A sum of squares for three coupled anharmonic coordinates

(a) A particle in three dimensions has H = −∇² + V with V = 4x⁴ + 9x²y² + x²z²/2 + y⁴/4 + 2z⁴ (ħ²/2m = 1). E₀ is its lowest energy. Enclose E₀ between a sum of squares and a Gaussian.
(b) As in (a), with V = 4x⁴ + 9x²y² + x²z²/2 + 4y⁴ + 2z⁴.
(c) As in (a), with V = 4x⁴ + 9x²y² + x²z²/2 + 9y⁴ + 2z⁴.

Bounds are rounded outwards (lower ones down, upper ones up). Gaps and percentages come from the rounded numbers as printed.

(a) For any real vector field W, H = ΣAᵢ†Aᵢ + U with Aᵢ = ∂ᵢ + Wᵢ and U = V + div W − |W|². So E₀ ≥ min U.

W = (x, y, z) has div W = 3 and |W|² = x² + y² + z², so
  U = 4x⁴ + 9x²y² + x²z²/2 + y⁴/4 + 2z⁴ − x² − y² − z² + 3
    = 4(x² + y²/8 − z²/16 − 1/4)² + (3/16)(y² + z²/6 − 2)² + (95/48)(z² − 24/95)² + 8x²y² + x²z² + x² + 178/95
and E₀ ≥ 178/95 > 1.87.

W = (2x, y, 4z/3) has div W = 13/3 and |W|² = 4x² + y² + 16z²/9, so
  U = 4x⁴ + 9x²y² + x²z²/2 + y⁴/4 + 2z⁴ − 4x² − y² − 16z²/9 + 13/3
    = 4(x² + y²/4 − 1/2)² + 2(z² − 4/9)² + 7x²y² + x²z²/2 + 238/81
and E₀ ≥ 238/81 > 2.93.

Upper bound. Let ψ² be Gaussian with variances (α, β, δ) and mean 0, so that its kinetic energy is 1/(4α) + 1/(4β) + 1/(4δ). Here ⟨V⟩ = 12α² + 9αβ + αδ/2 + 3β²/4 + 6δ². With α = 1/5, β = 2/5 and δ = 3/10, E₀ ≤ (5/4 + 5/8 + 5/6) + (12/25 + 18/25 + 3/100 + 3/25 + 27/50) = 2759/600 < 4.60.

So 2.93 ≤ E₀ ≤ 4.60, a gap of 38% of the zero-point energy. Numerically (uncertified) E₀ ≈ 4.444. On the same scale the lower bounds 1.87 and 2.93 miss it by 58% and 34%, and the upper by 3.5%.

(b) W = (3x/2, 3y/2, 3z/2) has div W = 9/2 and |W|² = 9x²/4 + 9y²/4 + 9z²/4, so
  U = 4x⁴ + 9x²y² + x²z²/2 + 4y⁴ + 2z⁴ − 9x²/4 − 9y²/4 − 9z²/4 + 9/2
    = 4(x² + 7y²/8 + z²/16 − 9/32)² + (15/16)(y² − 7z²/30 − 3/20)² + (29/15)(z² − 9/16)² + 2x²y² + 909/256
and E₀ ≥ 909/256 > 3.55.

W = (2x, 2y, 4z/3) has div W = 16/3 and |W|² = 4x² + 4y² + 16z²/9, so
  U = 4x⁴ + 9x²y² + x²z²/2 + 4y⁴ + 2z⁴ − 4x² − 4y² − 16z²/9 + 16/3
    = 4(x² + 7y²/8 + z²/16 − 1/2)² + (15/16)(y² − 7z²/30 − 4/15)² + (29/15)(z² − 37/87)² + 2x²y² + 3067/783
and E₀ ≥ 3067/783 > 3.91.

Upper bound. Here ⟨V⟩ = 12α² + 9αβ + αδ/2 + 12β² + 6δ². With α = 1/5, β = 1/5 and δ = 3/10, E₀ ≤ (5/4 + 5/4 + 5/6) + (12/25 + 9/25 + 3/100 + 12/25 + 27/50) = 1567/300 < 5.23.

So 3.91 ≤ E₀ ≤ 5.23, a gap of 26% of the zero-point energy. Numerically (uncertified) E₀ ≈ 5.125. On the same scale the lower bounds 3.55 and 3.91 miss it by 31% and 24%, and the upper by 2.0%.

(c) W = (3x/2, 3y/2, 3z/2) has div W = 9/2 and |W|² = 9x²/4 + 9y²/4 + 9z²/4, so
  U = 4x⁴ + 9x²y² + x²z²/2 + 9y⁴ + 2z⁴ − 9x²/4 − 9y²/4 − 9z²/4 + 9/2
    = 4(x² + 9y²/8 + z²/16 − 9/32)² + (63/16)(y² − z²/14 + 1/28)² + (55/28)(z² − 117/220)² + 12753/3520
and E₀ ≥ 12753/3520 > 3.62.

W = (2x, 5y/2, 5z/4) has div W = 23/4 and |W|² = 4x² + 25y²/4 + 25z²/16, so
  U = 4x⁴ + 9x²y² + x²z²/2 + 9y⁴ + 2z⁴ − 4x² − 25y²/4 − 25z²/16 + 23/4
    = 4(x² + 9y²/8 + z²/32 − 1/2)² + (63/16)(y² − z²/28 − 2/9)² + (223/112)(z² − 84/223)² + x²z²/4 + 8576/2007
and E₀ ≥ 8576/2007 > 4.27.

Upper bound. Here ⟨V⟩ = 12α² + 9αβ + αδ/2 + 27β² + 6δ². With α = 1/5, β = 3/20 and δ = 1/4, E₀ ≤ (5/4 + 5/3 + 1) + (12/25 + 27/100 + 1/40 + 243/400 + 3/8) = 6809/1200 < 5.68.

So 4.27 ≤ E₀ ≤ 5.68, a gap of 25% of the zero-point energy. Numerically (uncertified) E₀ ≈ 5.570. On the same scale the lower bounds 3.62 and 4.27 miss it by 35% and 23%, and the upper by 2.0%.